Casimir bounds for a Heisenberg magnet on a graph of seven sites and 13 bonds

Site i has spin sᵢ and spin vector Sᵢ (ħ = 1). Enclose the lowest eigenvalue E₀ of
  (a) H = S₁·S₂ + S₁·S₃ + S₂·S₄ + S₂·S₅ + S₂·S₆ + S₂·S₇ + S₃·S₄ + S₃·S₅ + S₃·S₆ + S₃·S₇ + S₅·S₆ + S₅·S₇ + S₆·S₇, with all spins 1/2
  (b) H = 2S₁·S₂ + 3S₁·S₃ + 2S₂·S₄ + 2S₂·S₅ + 2S₂·S₆ + 2S₂·S₇ + 3S₃·S₄ + 2S₃·S₅ + S₃·S₆ + 2S₃·S₇ + S₅·S₆ + 3S₅·S₇ + S₆·S₇, with spin 2 on sites 1 and 4; 1 on sites 2 and 3; 3/2 on sites 5, 6 and 7
  (c) H = 3S₁·S₂ + 3S₁·S₃ + 2S₂·S₄ + 3S₂·S₅ + S₂·S₆ + 3S₂·S₇ + 2S₃·S₄ + 3S₃·S₅ + S₃·S₆ + 3S₃·S₇ + S₅·S₆ + 2S₅·S₇ + 3S₆·S₇, with spin 3/2 on sites 1 and 4; 1/2 on sites 2, 3, 5, 6 and 7

Bounds are rounded outwards (lower ones down, upper ones up). Percentages come from the rounded numbers as printed.

(a) Giving each term its own lowest eigenvalue, E₀ ≥ −39/4. Larger blocks can do better, and the addition of angular momenta solves some of them.

If the spins of two groups of sites add up to p ≥ q, the scalar product of their spin vectors is at least −q(p + 1). Allowing stars (a site with some of its neighbours), write H as the sum of the left sides in
  S₂·(S₁ + S₄ + S₅ + S₆ + S₇) ≥ −(1/2)·(7/2) = −7/4
  S₃·(S₁ + S₄ + S₅ + S₆ + S₇) ≥ −7/4
  (1/2)S₅·(S₆ + S₇) ≥ −(1/2)·(1/2)·2 = −1/2
  (1/2)S₆·(S₅ + S₇) ≥ −1/2
  (1/2)S₇·(S₅ + S₆) ≥ −1/2
The shared terms add up: 1/2 + 1/2 = 1 for S₅·S₆, S₅·S₇, S₆·S₇. So E₀ ≥ −5.

Over all pairs of a group with total spin S, Σ Sᵢ·Sⱼ = [S(S+1) − Σ sᵢ(sᵢ+1)]/2. Allowing fully connected groups, write H as the sum of the left sides in
  S₂·(S₁ + S₄) ≥ −(1/2)·2 = −1
  S₃·(S₁ + S₄ + S₅ + S₆ + S₇) ≥ −7/4
  S₂·S₅ + S₂·S₆ + S₂·S₇ + S₅·S₆ + S₅·S₇ + S₆·S₇ ≥ (0 − 4·(3/4))/2 = −3/2
So E₀ ≥ −17/4 = −4.25. Allowing bipartite blocks (two groups with every bond between them) gains nothing.

For an upper bound, take the state with
  S₁ + S₄ + S₆ (spin 3/2) and S₂ + S₃ (spin 1) coupled to spin 1/2 up, with scalar product −5/2 and ⟨S₁ᶻ⟩ = ⟨S₄ᶻ⟩ = ⟨S₆ᶻ⟩ = 5/18, ⟨S₂ᶻ⟩ = ⟨S₃ᶻ⟩ = −1/6
  the singlet S₅·S₇ = −3/4
In a group of sites at its largest spin p, Sᵢ acts as sᵢ/p times the group's spin, and an inner bond gives sᵢsⱼ. The moments follow from a rule: if spins p and q are coupled to total spin S with Sᶻ = S, the first has the mean z component [S(S+1) + p(p+1) − q(q+1)]/(2S + 2). A bond between separate factors of the state gives ⟨Sᵢᶻ⟩⟨Sⱼᶻ⟩. This gives ⟨H⟩ = −5/12 − 5/12 − 5/12 − 5/12 − 5/12 − 5/12 − 3/4 = −13/4 = −3.25.

Hence −4.25 ≤ E₀ ≤ −3.25, a gap of 31% of the trial energy's depth below the spectrum's mean (at 0). Numerically (uncertified) E₀ ≈ −3.2500, so the lower bound has all of the slack.

(b) Term by term, E₀ ≥ −305/4.

Allowing stars, write H as the sum of the left sides in
  S₅·S₇ ≥ −(3/2)·(5/2) = −15/4
  2S₂·(S₁ + S₄ + S₅ + S₆ + S₇) ≥ −2·1·(19/2) = −19
  S₃·(S₁ + S₄) ≥ −1·5 = −5
  S₃·(S₁ + S₄ + S₅ + S₇) ≥ −1·8 = −8
  S₃·(S₁ + S₄ + S₅ + S₆ + S₇) ≥ −1·(19/2) = −19/2
  S₅·(S₆ + S₇) ≥ −(3/2)·4 = −6
  S₇·(S₅ + S₆) ≥ −6
Here 1 + 1 + 1 = 3 for S₅·S₇, S₁·S₃, S₃·S₄; 1 + 1 = 2 for S₃·S₅, S₃·S₇. So E₀ ≥ −229/4 = −57.25.

Allowing fully connected groups, write H as the sum of the left sides in
  S₂·(S₁ + S₄) ≥ −5
  S₂·(S₁ + S₄ + S₅ + S₆ + S₇) ≥ −19/2
  2S₃·(S₁ + S₄) ≥ −2·1·5 = −10
  S₃·(S₁ + S₄ + S₆) ≥ −1·(13/2) = −13/2
  S₂·S₅ + S₂·S₆ + S₂·S₇ + S₅·S₆ + S₅·S₇ + S₆·S₇ ≥ (3/4 − 2 − 3·(15/4))/2 = −25/4
  2[S₃·S₅ + S₃·S₇ + S₅·S₇] ≥ 2(0 − 2 − 2·(15/4))/2 = −19/2
Here 1 + 1 = 2 for S₁·S₂, S₂·S₄, S₂·S₅, S₂·S₆, S₂·S₇; 2 + 1 = 3 for S₁·S₃, S₃·S₄; 1 + 2 = 3 for S₅·S₇. So E₀ ≥ −187/4 = −46.75. Allowing bipartite blocks gains nothing.

For an upper bound, take the state with
  S₁ + S₄ + S₆ (spin 11/2) and S₂ + S₃ (spin 2) coupled to spin 7/2 up, with scalar product −13 and ⟨S₁ᶻ⟩ = ⟨S₄ᶻ⟩ = 182/99, ⟨S₂ᶻ⟩ = ⟨S₃ᶻ⟩ = −7/9, ⟨S₆ᶻ⟩ = 91/66
  the singlet S₅·S₇ = −15/4
This gives ⟨H⟩ = 2·(−26/11) + 3·(−26/11) + 2·(−26/11) + 2·(−39/22) + 3·(−26/11) − 39/22 + 3·(−15/4) = −1769/44 ≤ −40.2045.

Hence −46.75 ≤ E₀ ≤ −40.2045, a gap of 16% of the trial energy's depth below the spectrum's mean (at 0). Numerically E₀ ≈ −40.4823, so the lower bound has 96% of the slack.

(c) Term by term, E₀ ≥ −55/2.

Allowing stars, write H as the sum of the left sides in
  S₂·(S₁ + S₅) ≥ −(1/2)·3 = −3/2
  S₂·(S₁ + S₄ + S₅ + S₇) ≥ −(1/2)·5 = −5/2
  S₂·(S₁ + S₄ + S₅ + S₆ + S₇) ≥ −(1/2)·(11/2) = −11/4
  S₃·(S₁ + S₅) ≥ −3/2
  S₃·(S₁ + S₄ + S₅ + S₇) ≥ −5/2
  S₃·(S₁ + S₄ + S₅ + S₆ + S₇) ≥ −11/4
  S₆·(S₅ + S₇) ≥ −1
  S₇·(S₅ + S₆) ≥ −1
  S₇·(S₂ + S₃ + S₅ + S₆) ≥ −3/2
Here 1 + 1 + 1 = 3 for S₁·S₂, S₂·S₅, S₂·S₇, S₁·S₃, S₃·S₅, S₃·S₇, S₆·S₇; 1 + 1 = 2 for S₂·S₄, S₃·S₄, S₅·S₇. So E₀ ≥ −17.

Allowing fully connected groups, write H as the sum of the left sides in
  (1/2)S₁·(S₂ + S₃) ≥ −(1/2)·1·(5/2) = −5/4
  (1/2)S₂·(S₁ + S₅) ≥ −(1/2)·(1/2)·3 = −3/4
  (1/2)S₂·(S₁ + S₄ + S₅) ≥ −(1/2)·(1/2)·(9/2) = −9/8
  (3/2)S₂·(S₁ + S₄ + S₅ + S₇) ≥ −(3/2)·(1/2)·5 = −15/4
  (1/2)S₃·(S₁ + S₅) ≥ −3/4
  (1/2)S₃·(S₁ + S₄ + S₅) ≥ −9/8
  (3/2)S₃·(S₁ + S₄ + S₅ + S₇) ≥ −15/4
  (1/2)[S₂·S₅ + S₂·S₇ + S₅·S₇] ≥ (1/2)(3/4 − 3·(3/4))/2 = −3/8
  S₂·S₆ + S₂·S₇ + S₆·S₇ ≥ (3/4 − 3·(3/4))/2 = −3/4
  (1/2)[S₃·S₅ + S₃·S₇ + S₅·S₇] ≥ −3/8
  S₃·S₆ + S₃·S₇ + S₆·S₇ ≥ −3/4
  S₅·S₆ + S₅·S₇ + S₆·S₇ ≥ −3/4
Here 1/2 + 1/2 + 1/2 + 3/2 = 3 for S₁·S₂, S₁·S₃; 1/2 + 1/2 + 3/2 + 1/2 = 3 for S₂·S₅, S₃·S₅; 1/2 + 3/2 = 2 for S₂·S₄, S₃·S₄; 3/2 + 1/2 + 1 = 3 for S₂·S₇, S₃·S₇; 1/2 + 1/2 + 1 = 2 for S₅·S₇; 1 + 1 + 1 = 3 for S₆·S₇. So E₀ ≥ −31/2 = −15.5. Allowing bipartite blocks gains nothing.

For an upper bound, take the state with
  S₁ + S₄ + S₅ (spin 7/2) and S₂ + S₃ (spin 1) coupled to spin 5/2 up, with scalar product −9/2 and ⟨S₁ᶻ⟩ = ⟨S₄ᶻ⟩ = 135/98, ⟨S₂ᶻ⟩ = ⟨S₃ᶻ⟩ = −5/14, ⟨S₅ᶻ⟩ = 45/98
  the singlet S₆·S₇ = −3/4
This gives ⟨H⟩ = 3·(−27/28) + 3·(−27/28) + 2·(−27/28) + 3·(−9/28) + 2·(−27/28) + 3·(−9/28) + 3·(−3/4) = −387/28 ≤ −13.8214.

Hence −15.5 ≤ E₀ ≤ −13.8214, a gap of 12% of the trial energy's depth below the spectrum's mean (at 0). Numerically E₀ ≈ −14.1777, so the lower bound has 79% of the slack.